Ising model on the stacked triangular lattice, with J₁, J₂, J₃, J₃′, J₄ and h

The infinite stacked triangular lattice consists of the integer points (x, y, z), with metric R² = x² + xy + y² + 2z². Each site has a spin σ = ±1, and H = Σ J σᵢσⱼ − Σ h σᵢ, counting each pair once, with couplings labelled by symmetry class.

class | R² | example | pairs per site
1 | 1 | (0,0,0) to (1,0,0) | 3
2 | 2 | (0,0,0) to (0,0,1) | 1
3 | 3 | (0,0,0) to (1,0,1), Δz = ±1 | 6
3′ | 3 | (0,0,0) to (1,1,0), Δz = 0 | 3
4 | 4 | (0,0,0) to (2,0,0) | 3

Bound the ground-state energy per site, E₀, for (J₁, J₂, J₃, J₃′, J₄, h) = (4, 3, −1, −1, 1, 1), (6, 5, 6, −5, 3, 3), (8, −4, 1, 3, 1, 25), (8, 6, 1, 3, 1, 29), (4, −4, −2, 2, 1, 11) and (10, −8, −6, 1, 3, 5).

With spatial averages M = ⟨σ⟩ and C = ⟨σᵢσⱼ⟩, the energy per site is E = 3J₁C₁ + J₂C₂ + 6J₃C₃ + 3J₃′C₃′ + 3J₄C₄ − hM. An inequality that holds in every state of a small cluster can be averaged over all the cluster's symmetry images. That makes it a linear constraint on these moments in any configuration, periodic or not. Below, a, b, c, … are the values on a cluster's sites, in order, and brackets give the classes of their pairs. Each step adds a constraint that the last optimum violates, and minimizes E again. The steps were picked from a wider search, with the final certificate known.

For (4, 3, −1, −1, 1, 1), E = −M + 12C₁ + 3C₂ − 6C₃ − 3C₃′ + 3C₄. Term by term, E ≥ −28 at the moments (M, C₁, C₂, C₃, C₃′, C₄) = (1, −1, −1, 1, 1, −1).
On the pair a (0,0,0), b (0,0,1) [in class 2], L₁ = ⟨(1−a)(1−b)⟩ = 1 − 2M + C₂ ≥ 0. It was −2 at the last optimum; now linear programming gives E ≥ −27 at (0, −1, −1, 1, 1, −1).
On the equilateral triangle a (0,0,0), b (1,0,0), c (0,1,0) [all pairs in class 1], ⟨(a+b+c)²⟩ = 3 + 6C₁ ≥ 1, as the sum is odd, so L₂ = 1 + 3C₁ ≥ 0. It was −2; now E ≥ −19 at (0, −1/3, −1, 1, 1, −1).
On (0,0,0), (0,1,0), (1,0,1) [ab in class 1; ac, bc in 3], (a+b−c)² ≥ 1 gives L₃ = 1 + C₁ − 2C₃ ≥ 0. It was −4/3; now E ≥ −15 at (0, −1/3, −1, 1/3, 1, −1).
On (0,0,0), (2,0,0), (0,1,0) [ac in 1; bc in 3′; ab in 4], (a+b−c)² ≥ 1 gives L₄ = 1 − C₁ − C₃′ + C₄ ≥ 0. It was −2/3; now E ≥ −13 at (0, −1/3, −1, 1/3, 1, −1/3).
The certificate is E + 13 = (1/2)L₁ + 4L₂ + 3L₃ + 3L₄ + (5/2)(1 + C₂), in which no term is negative. From above, a search of periodic cells suggests σ = −1 only where 2x − 2y + 3z ≡ 0, 1, 2 mod 6 (6-site cell). Per cell 12 of 18, 6 of 6, 12 of 36, 0 of 18 and 12 of 18 pairs are antiparallel, which matches the optimum, so E₀ = −13.
Relative to the ordering energy (a uniformly random configuration’s energy minus this one’s), 13, the gap went 115%, 108%, 46%, 15%, 0, and dropping one constraint reopens it to 7.7% (L₁), 62% (L₂), 31% (L₃) or 15% (L₄). For general couplings the multipliers are h/2 on L₁, J₁ + J₃ + J₄ on L₂, −3J₃ on L₃, 3J₄ on L₄, (2J₂ − h)/2 on (1 + C₂) and −3J₃′ − 3J₄ on (1 − C₃′). Varying J₄ alone, the proof holds for 0 ≤ J₄ ≤ 1.

For (6, 5, 6, −5, 3, 3), E = −3M + 18C₁ + 5C₂ + 36C₃ − 15C₃′ + 9C₄. With L₁ to L₄, E ≥ −65 at (0, −1/3, −1, −1, 1, −1/3).
On the sites of L₃, (a+b+c)² ≥ 1 gives L₅ = 1 + C₁ + 2C₃ ≥ 0. It was −4/3; now E ≥ −41 at (0, −1/3, −1, −1/3, 1, −1/3).
On (0,0,0), (1,0,0), (0,0,1) [ab in 1; ac in 2; bc in 3], (a+b+c)² ≥ 1 gives L₆ = 1 + C₁ + C₂ + C₃ ≥ 0. It was −2/3; now E ≥ −116/3 at (1/3, −1/3, −1/3, −1/3, 1, −1/3).
On a (0,0,0), b (1,0,0), c (0,1,0), d (0,0,1), e (1,0,1) [ab, ac, bc, de in 1; ad, be in 2; ae, bd, cd, ce in 3], ⟨(a+b+c+d+e)²⟩ = 5 + 8C₁ + 4C₂ + 8C₃ ≥ 1, so L₇ = 1 + 2C₁ + C₂ + 2C₃ ≥ 0. It was −2/3; now E ≥ −109/3 at (2/3, −1/3, 1/3, −1/3, 1, −1/3).
On (0,0,0), (2,0,0) [in class 4], L₈ = ⟨(1−a)(1−b)⟩ = 1 − 2M + C₄ ≥ 0. It was −2/3; now E ≥ −106/3 at (1/3, −1/3, 1/3, −1/3, 1, −1/3).
On a (0,0,0), b (1,0,0), c (0,1,0), d (0,0,1), e (1,0,1), f (0,1,1) [ab, ac, bc, de, df, ef in 1; ad, be, cf in 2; ae, af, bd, bf, cd, ce in 3], ⟨(a+b+c+d+e+f−1)²⟩ = 7 − 12M + 12C₁ + 6C₂ + 12C₃ ≥ 1, so L₉ = 1 − 2M + 2C₁ + C₂ + 2C₃ ≥ 0. It was −2/3; now E ≥ −103/3 at (0, −1/3, 1/3, −1/3, 1, −1/3).
The certificate is E + 103/3 = (4/3)L₂ + 9L₄ + 13L₅ + (7/2)L₇ + (3/2)L₉ + 6(1 − C₃′). Take σ = −1 only where 2x − 2y + 3z ≡ 0, 1, 4 mod 6 (6-site cell). Per cell 12 of 18, 2 of 6, 24 of 36, 0 of 18 and 12 of 18 pairs are antiparallel, which matches the optimum, so E₀ = −103/3.
Relative to the ordering energy, 103/3, the gap went 89%, 19%, 13%, 5.8%, 2.9%, 0, and dropping one constraint reopens it to 7.8% (L₂), 37% (L₄), 34% (L₅), 6.8% (L₇) or 2.9% (L₉). The simpler choice of σ = −1 only where x − y ≡ 0 mod 3 (3-site cell) has moments (1/3, −1/3, 1, −1/3, 1, −1/3), so the certificate's nonzero term is L₇ = 2/3, and it lies (7/2)·(2/3) = 7/3 above the lower bound.

For (8, −4, 1, 3, 1, 25), E = −25M + 24C₁ − 4C₂ + 6C₃ + 9C₃′ + 3C₄. With L₁ to L₉, E ≥ −41 at (1, −1/3, 1, 1/3, −1, 1).
On (0,0,0), (1,0,0) [in class 1], L₁₀ = ⟨(1−a)(1−b)⟩ = 1 − 2M + C₁ ≥ 0. It was −4/3; now E ≥ −97/3 at (1/3, −1/3, 1, −1/3, −1, −1/3).
On the rhombus a (0,0,0), b (1,0,0), c (0,1,0), d (1,1,0) [ab, ac, bc, bd, cd in 1; ad in 3′], ⟨(a+b+c+d−1)²⟩ = 5 − 8M + 10C₁ + 2C₃′ ≥ 1, so L₁₁ = 2 − 4M + 5C₁ + C₃′ ≥ 0. It was −2; now E ≥ −74/3 at (2/3, 1/3, 1, −2/3, −1, 1/3).
On the sites of L₆, (b+c−a)² ≥ 1 gives L₁₂ = 1 − C₁ − C₂ + C₃ ≥ 0. It was −1; now E ≥ −112/5 at (0, −1/5, 4/5, −2/5, −1, −1).
On a (0,0,0), b (1,0,0), c (2,0,0), d (0,1,0), e (1,1,0), f (0,2,0) [ab, ad, bc, bd, be, ce, de, df, ef in 1; ae, bf, cd in 3′; ac, af, cf in 4], ⟨(a+b+c+d+e+f−1)²⟩ = 7 − 12M + 18C₁ + 6C₃′ + 6C₄ ≥ 1, so L₁₃ = 1 − 2M + 3C₁ + C₃′ + C₄ ≥ 0. It was −8/5; now E ≥ −20 at (2/3, 1/3, 1/3, −1/3, −1, 1/3).
On (0,0,0), (1,1,0) [in class 3′], L₁₄ = ⟨(1−a)(1−b)⟩ = 1 − 2M + C₃′ ≥ 0. It was −4/3; now E ≥ −88/5 at (0, −1/5, 4/5, −2/5, −1, 3/5).
On a (1,0,0), b (2,0,0), c (0,1,0), d (2,1,0), e (0,2,0), f (1,2,0), g (1,1,1) [ab, ac, bd, ce, df, ef in 1; ag, bg, cg, dg, eg, fg in 3; ad, ae, bc, bf, cf, de in 3′; af, be, cd in 4], ⟨(a+b+c+d+e+f+g−2)²⟩ = 11 − 28M + 12C₁ + 12C₃ + 12C₃′ + 6C₄ ≥ 1, so L₁₅ = 5 − 14M + 6C₁ + 6C₃ + 6C₃′ + 3C₄ ≥ 0. It was −14/5; now E ≥ −97/6 at (−1/6, −1/3, 1, −1/3, −1, 8/9).
On the centred hexagon a (1,0,0), b (2,0,0), c (0,1,0), d (1,1,0), e (2,1,0), f (0,2,0), g (1,2,0) [ab, ac, ad, bd, be, cd, cf, de, df, dg, eg, fg in 1; ae, af, bc, bg, cg, ef in 3′; ag, bf, ce in 4], ⟨(a+b+c+2d+e+f+g−1)²⟩ = 11 − 16M + 36C₁ + 12C₃′ + 6C₄ ≥ 1, so L₁₆ = 5 − 8M + 18C₁ + 6C₃′ + 3C₄ ≥ 0. It was −3; now E ≥ −31/2 at (1/4, −1/4, 1, −1/4, 1/4, 0).
The certificate is E + 31/2 = (27/8)L₁₁ + (9/4)L₁₂ + (3/8)L₁₃ + (5/8)L₁₅ + (1/4)L₁₆ + (7/4)(1 − C₂). Take σ = −1 only at (0,0,0), (3,0,0), (1,1,0), (0,2,0), (2,2,0), (2,3,0), with periods (0,0,1), (4,0,0), (0,4,0) (16-site cell). Per cell 30 of 48, 0 of 16, 60 of 96, 18 of 48 and 24 of 48 pairs are antiparallel, which matches the optimum, so E₀ = −31/2.
Relative to the ordering energy, 31/2, the gap went 165%, 109%, 59%, 45%, 29%, 14%, 4.3%, 0, and dropping one constraint reopens it to 18% (L₁₁), 0.94% (L₁₂), 0.57% (L₁₃), 12% (L₁₅) or 4.3% (L₁₆). As C₃ = −1/4 + (3/16)L₁₁ + (13/8)L₁₂ + (3/16)L₁₃ − (5/48)L₁₅ + (1/24)L₁₆ − (13/8)(1 − C₂), any configuration within ε of E₀ has −1/4 − (13/14)ε ≤ C₃ ≤ −1/4 + (13/18)ε.

For (8, 6, 1, 3, 1, 29), E = −29M + 24C₁ + 6C₂ + 6C₃ + 9C₃′ + 3C₄. With L₁ to L₁₆, E ≥ −163/11 at (3/11, −1/11, −5/11, 1/11, −5/11, 17/33).
On the centred triangle a (1,−1,0), b (−1,0,0), c (0,0,0), d (0,1,0) [ac, bc, cd in 1; ab, ad, bd in 3′], ⟨(a+b+c+d−1)²⟩ = 5 − 8M + 6C₁ + 6C₃′ ≥ 1, so L₁₇ = 2 − 4M + 3C₁ + 3C₃′ ≥ 0. It was −8/11; now E ≥ −43/3 at (1/3, −1/9, −1/3, 1/9, −1/9, 1/9).
On the sites of L₁₆, ⟨(a+b+c+d+e+f+g−2)²⟩ = 11 − 28M + 24C₁ + 12C₃′ + 6C₄ ≥ 1, so L₁₈ = 5 − 14M + 12C₁ + 6C₃′ + 3C₄ ≥ 0. It was −4/3; now E ≥ −67/5 at (1/5, −1/5, −3/5, 1/5, −1/5, 7/15).
The certificate is E + 67/5 = 3L₁ + 3L₉ + (3/10)L₁₁ + (3/10)L₁₆ + (9/10)L₁₇ + (7/10)L₁₈. Take σ = −1 only where x + 5y − z ≡ 0, 2, 4, 7 mod 10 (10-site cell). Per cell 18 of 30, 8 of 10, 24 of 60, 18 of 30 and 8 of 30 pairs are antiparallel, which matches the optimum, so E₀ = −67/5.
Relative to the ordering energy, 67/5, the gap went 11%, 7.0%, 0, and dropping one constraint reopens it to 16% (L₁), 11% (L₉), 2.0% (L₁₁), 4.5% (L₁₆), 7.7% (L₁₇) or 7.0% (L₁₈). For general couplings the multipliers are J₂ − 3J₃ on L₁, 3J₃ on L₉, (9J₁ − 6J₂ − 18J₃ − 21J₃′ − 36J₄ + 3h)/20 on L₁₁, (2J₁ + 2J₂ − 4J₃ + 2J₃′ + 2J₄ − h)/10 on L₁₆, (2J₂ + 6J₃ + 27J₃′ − 3J₁ − 28J₄ − h)/20 on L₁₇ and (4J₃ + 8J₄ + h − 2J₁ − 2J₂ − 2J₃′)/10 on L₁₈. Varying h alone, the proof holds for 27 ≤ h ≤ 32.

For (4, −4, −2, 2, 1, 11), E = −11M + 12C₁ − 4C₂ − 12C₃ + 6C₃′ + 3C₄. With L₁ to L₁₈, E ≥ −17 at (0, 1/3, 1, 2/3, −1, −1).
On the sites of L₆, (a+b−c)² ≥ 1 gives L₁₉ = 1 + C₁ − C₂ − C₃ ≥ 0. It was −1/3; now E ≥ −47/3 at (0, 1/3, 2/3, 2/3, −1, −1).
On (2,0,0), (0,1,0), (1,2,0) [all pairs in class 3′], (a+b+c)² ≥ 1 gives L₂₀ = 1 + 3C₃′ ≥ 0. It was −2; now E ≥ −124/9 at (1/3, 2/9, 11/18, 11/18, −1/3, −1/3).
On the sites of L₇, ⟨(a+b+c−d−e)²⟩ = 5 + 8C₁ − 4C₂ − 8C₃ ≥ 1, so L₂₁ = 1 + 2C₁ − C₂ − 2C₃ ≥ 0. It was −7/18; now E ≥ −110/9 at (1/3, 2/9, 2/9, 11/18, −1/3, −1/3).
On the sites of L₁₅, ⟨(a+b+c+d+e+f−g−2)²⟩ = 11 − 20M + 12C₁ − 12C₃ + 12C₃′ + 6C₄ ≥ 1, so L₂₂ = 5 − 10M + 6C₁ − 6C₃ + 6C₃′ + 3C₄ ≥ 0. It was −11/3; now E ≥ −19/2 at (1/2, 1/6, 1, 1/6, 0, 0).
The certificate is E + 19/2 = (3/8)L₈ + (3/4)L₁₄ + (27/8)L₂₁ + (7/8)L₂₂ + (5/8)(1 − C₂). Take σ = −1 only at (0,0,0), (1,2,0), (1,3,0), with periods (0,0,1), (2,2,0), (−2,4,0) (12-site cell). Per cell 12 of 36, 0 of 12, 24 of 72, 18 of 36 and 18 of 36 pairs are antiparallel, and the moments are (1/2, 1/3, 1, 1/3, 0, 0), so E₀ = −19/2.
Relative to the ordering energy, 19/2, the gap went 79%, 65%, 45%, 29%, 0, and dropping one constraint reopens it to 2.3% (L₈), 5.3% (L₁₄), 11% (L₂₁) or 29% (L₂₂). The simpler choice of σ = −1 only where y ≡ 0 mod 3 (3-site cell) has moments (1/3, 1/9, 1, 1/9, −1/3, 1/9), so the certificate's nonzero term is L₈ = 4/9, and it lies (3/8)·(4/9) = 1/6 above the lower bound.

For (10, −8, −6, 1, 3, 5), E = −5M + 30C₁ − 8C₂ − 36C₃ + 3C₃′ + 9C₄. With L₁ to L₂₂, E ≥ −241/9 at (−1/3, −1/9, −1/9, 4/9, −1/3, −1).
On (0,0,0), (2,0,0), (1,0,1) [ac, bc in 3; ab in 4], (a+b−c)² ≥ 1 gives L₂₃ = 1 − 2C₃ + C₄ ≥ 0. It was −8/9; now E ≥ −64/3 at (0, −1/3, −1/3, 1/3, 1/3, −1/3).
On a (0,−1,0), b (1,−1,0), c (−1,0,0), d (0,0,0), e (1,0,0), f (−1,1,0), g (0,1,0), k (0,0,1) [ab, ac, ad, bd, be, cd, cf, de, df, dg, eg, fg in 1; dk in 2; ak, bk, ck, ek, fk, gk in 3; ae, af, bc, bg, cg, ef in 3′; ag, bf, ce in 4], ⟨(a+b+c+d+e+f+g−k−1)²⟩ = 9 − 12M + 24C₁ − 2C₂ − 12C₃ + 12C₃′ + 6C₄ ≥ 1, so L₂₄ = 4 − 6M + 12C₁ − C₂ − 6C₃ + 6C₃′ + 3C₄ ≥ 0. It was −2/3; now E ≥ −191/9 at (1/9, −1/3, −1/3, 1/3, 5/9, −1/3).
The certificate is E + 191/9 = (19/18)L₂ + (19/6)L₃ + 2L₁₃ + (47/6)L₂₁ + (13/2)L₂₃ + (1/6)L₂₄. Take σ = −1 only at (0,0,0), (2,0,0), (0,1,0), (1,2,0), (0,0,1), (1,0,1), (2,1,1), (0,2,1), with periods (0,0,2), (3,0,0), (0,3,0) (18-site cell). Per cell 36 of 54, 12 of 18, 36 of 108, 12 of 54 and 36 of 54 pairs are antiparallel, which matches the optimum, so E₀ = −191/9.
Relative to the ordering energy, 191/9, the gap went 26%, 0.52%, 0, and dropping one constraint reopens it to 1.9% (L₂), 3.7% (L₃), 1.4% (L₁₃), 25% (L₂₁), 20% (L₂₃) or 0.52% (L₂₄). As M = 1/9 + (13/18)L₂ − (5/6)L₃ − L₁₃ − (1/6)L₂₁ + (1/2)L₂₃ + (1/6)L₂₄, any configuration within ε of E₀ has 1/9 − (1/2)ε ≤ M ≤ 1/9 + ε.

The searches whose results were kept took 2 s.